Weighted clusters for the spin-1/2 J–Q model on a modulated body-centred cubic lattice, J = (1, 0.2), Q = 0.5

Spins 1/2 sit on an infinite body-centred cubic lattice with a periodic pattern of couplings. Its 3D cell has four sites (A1, A2, B, C), and B(−1,0,0) is B shifted by (−1,0,0) cells. Each cell's 16 bonds form two symmetry classes:
class 1, J₁ = 1: A1–B, A1–B(−1,0,0), A1–B(0,1,0), A1–B(−1,1,0), A2–B, A2–B(−1,0,0), A2–B(0,0,1), A2–B(−1,0,1) (making a connected net)
class 2, J₂ = 0.2: A1–C, A1–C(1,0,0), A1–C(0,0,−1), A1–C(1,0,−1), A2–C, A2–C(1,0,0), A2–C(0,−1,0), A2–C(1,−1,0) (making a connected net)
H = Σ J Sᵢ·Sⱼ − Q Σ R counts each bond once, with Q = 0.5 and ħ = 1. Each cell has a term R on the rings A1–B(−1,1,0)–A1(0,1,0)–B(0,1,0) and A2–B(−1,0,1)–A2(0,0,1)–B(0,0,1). On a ring 1–2–3–4, R = Π₁₂Π₃₄ + Π₁₄Π₂₃, with the singlet projector Πᵢⱼ = 1/4 − Sᵢ·Sⱼ. Bound the ground-state energy per site, e.

Bounds are rounded outwards (lower ones down, upper ones up). Unless stated otherwise, gaps and percentages come from the printed numbers.

Let c₁, c₂ be the means of ⟨S·S⟩ over each class and r that of ⟨R⟩ over the rings. Then e = 2c₁ + 0.4 c₂ − 0.25 r. One bond has S·S = −3/4, 1/4 at total spin 0, 1, with levels −0.75, 0.25 in class 1; −0.15, 0.05 in class 2. R lies between 0 and 3/2. Term by term, e ≥ −(5/2) × 0.75 − 2 × 0.15 = −2.1750.

Any state bounds e from above. These repeat a unit along the given cell vectors, perhaps with commuting or disjoint gates on top, so that interval arithmetic can evaluate them on the infinite lattice.
optimized unit | repeated by | e ≤
four unentangled spins | (1,0,0) (0,1,0) (0,0,1) | −0.725 + 10⁻⁶
one 16-site cluster | (2,1,−1) (1,0,1) (1,−1,0) | −0.7992
one 16-site cluster joined by four 4-site gates | (2,0,0) (0,1,1) (0,1,−1) | −0.8297

For Anderson's cluster bound, spread one cell's total couplings, 8 for c₁, 1.6 for c₂ and −1 for r, over the matching terms in a cluster, to make an operator W. Averaged over its symmetry copies, ⟨W⟩ = 4e in the ground state, so e ≥ λ/4 for its lowest eigenvalue λ. The weights can be tuned, and other terms added with weights that cancel over equivalent places, since neither changes that average. These are five of 38 clusters tried with tuned weights, each the best trade-off of bound and simplicity in its size range, except IV, picked as a weaker contrast:
I, a square with five of its 22 neighbours: A1, B, A2, C, B(−1,0,0), A1(−1,0,0), A2(−1,0,0), A1(0,−1,0), A2(0,0,−1)
II, B with seven of its eight neighbours and three further sites: B, A1(0,−1,0), A2, A2(0,0,−1), A1, B(−1,0,0), A1(1,−1,0), A2(1,0,0), A2(1,0,−1), C(1,−1,0), C(1,−1,−1)
III, B with its eight neighbours and four further sites: B, A1(0,−1,0), A2, A2(0,0,−1), A1, B(−1,0,0), A1(1,−1,0), A1(1,0,0), A2(1,0,0), A2(1,0,−1), C(1,−1,0), C(1,−1,−1), B(1,0,0)
IV, A1 with its eight neighbours and four further sites: A1, B, B(−1,0,0), B(0,1,0), B(−1,1,0), C, C(1,0,0), C(0,0,−1), C(1,0,−1), A2, A2(0,1,0), A2(0,0,−1), A2(0,1,−1)
V, B with its eight neighbours and six further sites: B, A1, A2, A1(1,0,0), A1(0,−1,0), A2(1,0,0), A2(0,0,−1), A1(1,−1,0), A2(1,0,−1), B(1,0,0), B(−1,0,0), C(1,0,0), C(1,−1,0), C(1,0,−1), C(1,−1,−1)

The table has certified lower bounds on e, with the number of free weights in brackets. The gap is from a row's best bound to the best trial state's energy, relative to 0.7985, that state's depth below the infinite-temperature energy −0.03125.
cluster | sites | bonds by class | equal weights | tuned weights | added pair terms | added four-site terms | gap | seconds
I | 9 | 10+4 | −1.0391 | −0.9917 (5) | −0.9879 (9) | −0.9846 (61) | 19% | 0.9
II | 11 | 11+8 | −1.0103 | −0.9534 (11) | −0.9509 (22) | not run | 15% | 0.4
III | 13 | 16+8 | −0.9948 | −0.9239 (7) | −0.9224 (16) | not run | 12% | 0.7
IV | 13 | 12+12 | −1.1977 | −1.0142 (2) | none free | −1.0117 (10) | 23% | 1
V | 15 | 16+16 | −0.9918 | −0.9212 (1) | none free | not run | 11% | 4
On V, tuned weights close 44% of the gap from −0.9918 and added pair terms none. The 11 sites of II beat the 13 of IV by 0.0608.

Number the sites of III from 1 to 13. Each row's terms share its weight evenly.
for | terms | equal weight | mean in a ground state of that W | tuned weight
c₁ | 1–2, 1–7 | 1 | −0.299 | 2.4
c₁ | 1–3, 1–4, 1–9, 1–10 | 2 | −0.299 | 4.5
c₁ | 1–5, 1–8 | 1 | −0.301 | 2.2
c₁ | 2–6, 7–13 | 1 | −0.356 | −0.2
c₁ | 3–6, 4–6, 9–13, 10–13 | 2 | −0.368 | −0.6
c₁ | 5–6, 8–13 | 1 | −0.386 | −0.3
c₂ | 2–11, 2–12, 7–11, 7–12 | 0.8 | −0.333 | 0.9
c₂ | 3–11, 4–12, 9–11, 10–12 | 0.8 | −0.350 | 0.7
r | 2–6–5–1, 7–1–8–13 | −0.5 | 0.758 | −0.5
r | 4–6–3–1, 10–1–9–13 | −0.5 | 0.753 | −0.5
Equal weights let c₁ be −0.386 on 5–6 but −0.299 on the equivalent 1–2. Tuning gives these two terms the weights −0.15 and 1.2, and both means become −0.309 in a mixture of the tuned W's lowest states. For total Sᶻ = 1/2, 3/2, 5/2, 7/2, 9/2, W's lowest levels are −3.6964, −3.6964, −3.6840, −3.6565, −3.2603, and no other sector goes below the least of them. With these rounded weights, interval Cholesky factorization proves W ≥ −3.6965, so e ≥ −0.9242. The table's −0.9239 comes from a separate certificate, with the weights tuned to seven decimals.

That optimum still tells apart operators that the lattice makes equivalent. Added terms equalize the sets (a), (b) and (c) in turn, each the best of up to four tried, using four of the nine further free weights.
set | added terms | mean just before its turn | weight
(a) | S·S on 2–13, 6–7 | −0.270 | 0.15
(a) | S·S on 3–13, 4–13, 6–9, 6–10 | −0.292 | −0.1
(a) | S·S on 5–13, 6–8 | −0.309 | −0.05
(b) | S·S on 2–5, 7–8 | 0.240 | −1.14
(b) | S·S on 3–4, 9–10 | 0.243 | 1.14
(c) | S·S on 2–3, 2–4, 7–9, 7–10 | 0.244 | −2.11
(c) | S·S on 3–5, 4–5, 8–9, 8–10 | 0.246 | 2.11
The ten earlier weights are now 2.42, 4.51, 2.19, −0.12, −0.64, −0.36, 1.33, 0.27, −0.53, −0.47. With this rounding, W ≥ −3.6896, so e ≥ −0.9224, a gain of 0.0018. With unrounded weights, the three steps bring 20%, 13% and 67% of the gain.

The best lower bound is the table's entry for V with tuned weights, whose certificate isn't printed. So −0.9212 ≤ e ≤ −0.8297, which is 0.1047 to 0.1962 below the unentangled state's −0.725. Diagonalizing 20 sites with periods (2,0,−1) (1,−1,1) (0,1,1) gives an uncertified −0.9001.
uncertified mean | optimum of cluster V | best trial state | difference × coefficient in e
c₁ | −0.3093 | −0.2882 | 0.0422
c₂ | −0.3410 | −0.2519 | 0.0356
r | 0.6646 | 0.6103 | 0.0136
The last column adds up to 0.0914, which differs from cluster V's gap of 0.0915 owing to rounding.

Retuning cluster III, without added terms, at other values of Q gives these bounds, beside its uncertified means:
Q | e ≥ | c₁ | c₂ | r
−0.1 | −0.7292 | −0.31 | −0.35 | 0.63
0.1 | −0.7930 | −0.31 | −0.35 | 0.64
0.3 | −0.8579 | −0.31 | −0.35 | 0.66
0.7 | −0.9906 | −0.31 | −0.35 | 0.67
0.9 | −1.0580 | −0.31 | −0.35 | 0.68
1.3 | −1.1942 | −0.31 | −0.34 | 0.68
Used as a trial state at another Q, the original ground state has energy e + (−0.5 r)(Q − 0.5), which can't be below that row's bound. Since e ≤ −0.8297, Q = 1.3 gives r ≤ (−1.1942 + 0.8297)/(−0.4) ≤ 0.912 and Q = −0.1 gives r ≥ (−0.7292 + 0.8297)/0.3 ≥ 0.335.